The lowest ³S level of O⁶⁺, with all forces screened at κ = 1.5

Two electrons move in continuous space around a fixed nucleus of charge 8. In atomic units,
H = p₁²/2 + p₂²/2 − 8exp(−1.5r₁)/r₁ − 8exp(−1.5r₂)/r₂ + exp(−1.5r₁₂)/r₁₂.
The ³S sector has L = 0, even parity and antisymmetry in the positions of 1 and 2. Its continuum starts at E∞, the screened 1s energy of O⁷⁺. Enclose its lowest level E₁, relative to the binding energy B₁ = E∞ − E₁, taking the bound on E₂ from a homotopy.

Bounds and the final range are rounded outwards (lower ends down, upper ends up). Gaps and shortfalls come from the printed numbers, unless stated otherwise.

The start. Dropping exp(−1.5r₁₂)/r₁₂ leaves H(0), two electrons in −8exp(−1.5r)/r. Counting nodes in interval arithmetic gives −21.517179237 ≤ E∞ ≤ −21.517179236. Every other orbital lies above −0.98, and twice that exceeds E∞, so below E∞ one electron stays in 1s. Screening raises a level by between 0 and 12:
orbital | Coulomb | screened ≥ | Coulomb + 12
2s | −8.0000 | −0.9757 | 4.0000
There is no 3s level below −0.02.
Adding E∞, the lowest ³S levels of H(0) are at least −22.4929 (1s2s) and −21.5372 (all the rest).

The homotopy. H(t) = H(0) + t exp(−1.5r₁₂)/r₁₂ increases with t, so E₂ ≥ −21.5372, which is H(0)'s bound, holds at t = 1 too, with no intermediate step.

Temple and Lehmann. Take the bound on E₂ as ρ = −21.5372. No level lies between E₁ and ρ, so (H − E₁)(H + 21.5372) ≥ 0. Any ψ with ⟨H⟩ < −21.5372 and variance σ² then gives E₁ ≥ ⟨H⟩ − σ²/(−21.5372 − ⟨H⟩). Temple's bound uses the lowest Rayleigh–Ritz function, and Lehmann's the function that maximizes the right-hand side, among
ψ = P(Ω) exp(−8r₁ − 2.1r₂) + P(Ω − 2) exp(−12r₁ − 12r₂) − (1 ↔ 2),
where each P(n) is any polynomial of degree n in r₁, r₂, r₁₂ (absent for n < 0). The table gives the Ritz upper bound, that function's variance, the two lower bounds, and the gap from Lehmann to Ritz.
Ω | terms | Ritz | σ² | Temple | Lehmann | gap/B₁ | seconds
0 | 1 | −21.41 | 55.0 | – | – | – | 0.01
1 | 4 | −22.125 | 2.86 | −27.0 | −23.4 | 2.0 | 0.01
2 | 10 | −22.130 | 1.63 | −24.9 | −22.72 | 0.94 | 0.02
3 | 21 | −22.144 | 0.106 | −22.32 | −22.167 | 0.037 | 0.06
4 | 38 | −22.1446 | 0.0177 | −22.174 | −22.1465 | 0.0030 | 0.1
6 | 97 | −22.144717 | 9.92e-5 | −22.14489 | −22.144736 | 3.0e-5 | 2
8 | 199 | −22.14471736 | 8.76e-7 | −22.1447189 | −22.14471771 | 5.6e-7 | 7
Up to Ω = 0 the Ritz value exceeds −21.5372, so no lower bound is given. At Ω = 2, by the unrounded values, Lehmann gives up about 0.038 in ⟨H⟩ to cut σ² from 1.63 to 0.347. Interval arithmetic certifies −22.14471771 ≤ E₁ ≤ −22.14471736, and the upper bound gives the scale B₁ ≈ 0.6275.

A certificate of 8 terms:
ψ = (1 − 10.6r₂ − 0.15r₁₂ + 5.66r₂² − 1.56r₂³ − 2.54r₁²r₂) exp(−8r₁ − 2.1r₂) + (4.09r₂ + 24r₂²) exp(−12r₁ − 12r₂) − (1 ↔ 2)
has ⟨H⟩ ≈ −22.1430 and σ² ≈ 0.0284. Subtracting 0.0284/0.6058 gives E₁ ≥ −22.190, which is 0.072 B₁ short of the upper bound. Refitting without each term in turn, with unrounded coefficients, multiplies the shortfall by 1.8, 8.5, 1.8, 3.0, 2.4, 19, 2.8, 1.8.

Uncertified moments of three trial functions for E₁, where a cusp is the mean logarithmic slope of ψ at contact:
function | Ritz, Ω = 2 | Lehmann, Ω = 2 | Ritz, Ω = 8
⟨r₁⟩ = ⟨r₂⟩ | 0.6594 | 0.6145 | 0.6732
⟨r₁₂⟩ | 1.149 | 1.060 | 1.176
⟨1/r₁₂⟩ | 1.062 | 1.113 | 1.060
cusp in r₁ (Kato's value: −8) | −7.959 | −7.988 | −8.000

What follows. One unit of energy is about 27.211 eV, and the approximate values come from the lower ends. The last 2 columns show how far each lower bound falls short of the best upper one, divided by that level's scale.
k | Bₖ | ≈ Bₖ in eV | H(0) | Lehmann
1 | 0.62753812 to 0.62753848 | 17.1 | 0.55 | 5.6e-7
Any second ³S level is bound by at most 0.021.